A moment hierarchy for spins 1/2 on a polyhedron of 12 triangles and 12 quadrilaterals

All 20 sites have spin s = 1/2. H = Σ J Sᵢ·Sⱼ over 42 bonds:
J = 1 on the path 1–2–…–20, 1–4, 1–6, 1–8, 2–9, 2–16, 3–17, 3–18, 4–18, 5–18, 5–20, 6–14, 7–10, 7–13, 8–10, 9–11, 10–12, 10–13, 11–16, 12–15, 14–20, 15–19, 17–19, 18–20
It has 1,048,576 states and 24 site symmetries. Enclose its ground-state energy E₀.

Bounds are rounded outwards (lower ones down, upper ones up). Gaps and percentages come from the printed bounds.

Luttinger–Tisza. As a matrix, J + diag(μ) ⪰ 0 for μ = 3.96 on {1,2,6,14,15,16}, 3.03 on {3,4,5,7,8,9,11,12,13,17,19,20} and 1.29 on {10,18}. Then H + ½Σ μSᵢ² is a sum of squares, and E₀ ≥ −½Σ μ s(s+1) = −½(6×3.96×0.75 + 12×3.03×0.75 + 2×1.29×0.75) ≥ −23.513. With s² instead, unentangled states have ⟨H⟩ ≥ −7.838.

Or split H into solvable pieces and their symmetry images, and add up the minima. S(A) sums the spins on the sites A:
  0.5 S₁·S(2,4,6,8) ≥ −0.5×(1/2)×(2 + 1) = −0.75 [6 images]
  0.25 S₃·S(2,4,17) ≥ −0.25×(1/2)×(3/2 + 1) = −0.3125 [12 images]
  0.25 S₁·S(4,8) ≥ −0.25×(1/2)×(1 + 1) = −0.25; likewise S₂·S(3,9), S₆·S(5,7), S₁₄·S(13,20), S₁₅·S(12,19) and S₁₆·S(11,17)
  0.25 S(3,4,18)² ≥ 0.25×(1/2)×(3/2) = 0.1875 [12 images]
Pairs in several pieces get their full J: 2×0.5 = 1 on 1–2, 3–18; 0.5 + 2×0.25 = 1 on 1–4, 3–4 (and pairs equivalent by symmetry). Subtract the squares' s(s+1) terms, 9×0.75 = 6.75. So E₀ ≥ −6×0.75 − 12×0.3125 − 6×0.25 + 12×0.1875 − 6.75 = −14.25. Luttinger–Tisza's optimum would make 0.5 S₁·S(2,4,6,8) ≈ −1.48, below its minimum.

Singlets on 1–8, 2–3, 4–18, 5–20, 6–14, 7–13, 9–11, 10–12, 15–19, 16–17 give E₀ ≤ −10×0.75 = −7.5.

Matrix-product states of spin 0 keeping 10, 30, 100 and 252 multiplets (2 s) certify E₀ ≤ −11.423, −11.545, −11.595 and −11.596. From below, minimize ⟨H⟩ over moments that obey ⟨O†O⟩ ≥ 0 for O in a growing span of operators, and two commutator conditions that any ground state meets. Quadratics are Sᵢ·Sⱼ, Sᵢ×Sⱼ and the symmetric traceless tensors SᵢᵃSⱼᵇ. Gaps are relative to the best trial energy, −11.596:
  the identity and the 20 spins, which is Luttinger–Tisza with the best μ (18 moments, <0.1 s): E₀ ≥ −23.463, gap 102%
  + quadratics on the 42 bonds (146 moments, 0.1 s): E₀ ≥ −12.489, gap 7.7%
  + quadratics on 108 pairs within distance 2 (570 moments, 0.6 s): E₀ ≥ −12.246, gap 5.6%
  + quadratics on all 190 pairs (742 moments, 1 s): E₀ ≥ −12.041, gap 3.8%
  + ⟨[H, Sᵢ·Sⱼ×Sₖ]⟩ = 0 (742 moments, 1 s): E₀ ≥ −12.026, gap 3.7%
  + ⟨[O†, [H, O]]⟩ ≥ 0 (742 moments, 8 s): E₀ ≥ −11.967, gap 3.2%
  + Sᵢ(Sⱼ·Sₖ) and Sᵢ·Sⱼ×Sₖ on connected sites (3368 moments, 27 s): E₀ ≥ −11.702, gap 0.91%
So −0.5851 ≤ E₀/20 ≤ −0.5798. Entanglement gains at least −7.838 + 11.596 = 3.758, and the enclosure's width, 0.106, is 2.8% of that.

The quadratics gain 11.422 in reaching −12.041. That bound falls to −12.309 (2% of the gain lost) without Sᵢ·Sⱼ, falls to −12.153 (under 1% of the gain lost) without Sᵢ×Sⱼ and falls to −12.051 (under 1% of the gain lost) without the tensors.

Uncertified mean ⟨Sᵢ·Sⱼ⟩ in the last relaxation (trial state in brackets), for 120 of the 190 pairs:
  distance 1: −0.315 (−0.308) on 6 pairs like 1–2, −0.366 (−0.369) on 12 pairs like 1–4, −0.332 (−0.331) on 12 pairs like 3–4, −0.119 (−0.112) on 12 pairs like 3–18
  distance 2: 0.186 (0.188) on 24 pairs like 1–3, 0.032 (0.030) on 12 pairs like 1–10, 0.163 (0.161) on 6 pairs like 1–14
  distance 3: −0.158 (−0.161) on 24 pairs like 1–11
  distance 4: 0.140 (0.147) on 12 pairs like 3–7
The pieces' gap of 23% arises as the trial state's unrounded correlations give 0.5 S₁·S(2,4,6,8) ≈ −0.68 against −0.75, 0.25 S₃·S(2,4,17) ≈ −0.26 against −0.3125, 0.25 S₁·S(4,8) ≈ −0.18 against −0.25 and 0.25 S(3,4,18)² ≈ 0.28 against 0.1875.

With ⟨H⟩ at most the trial energy, quadratics and commutators certify that in any ground state ⟨Sᵢ·Sⱼ⟩, averaged over the 12 pairs like 3–18, is in [−0.19, −0.051], out of [−0.75, 0.25]. Likewise S(S+1) ≤ 2.7, so the total spin is at most 1.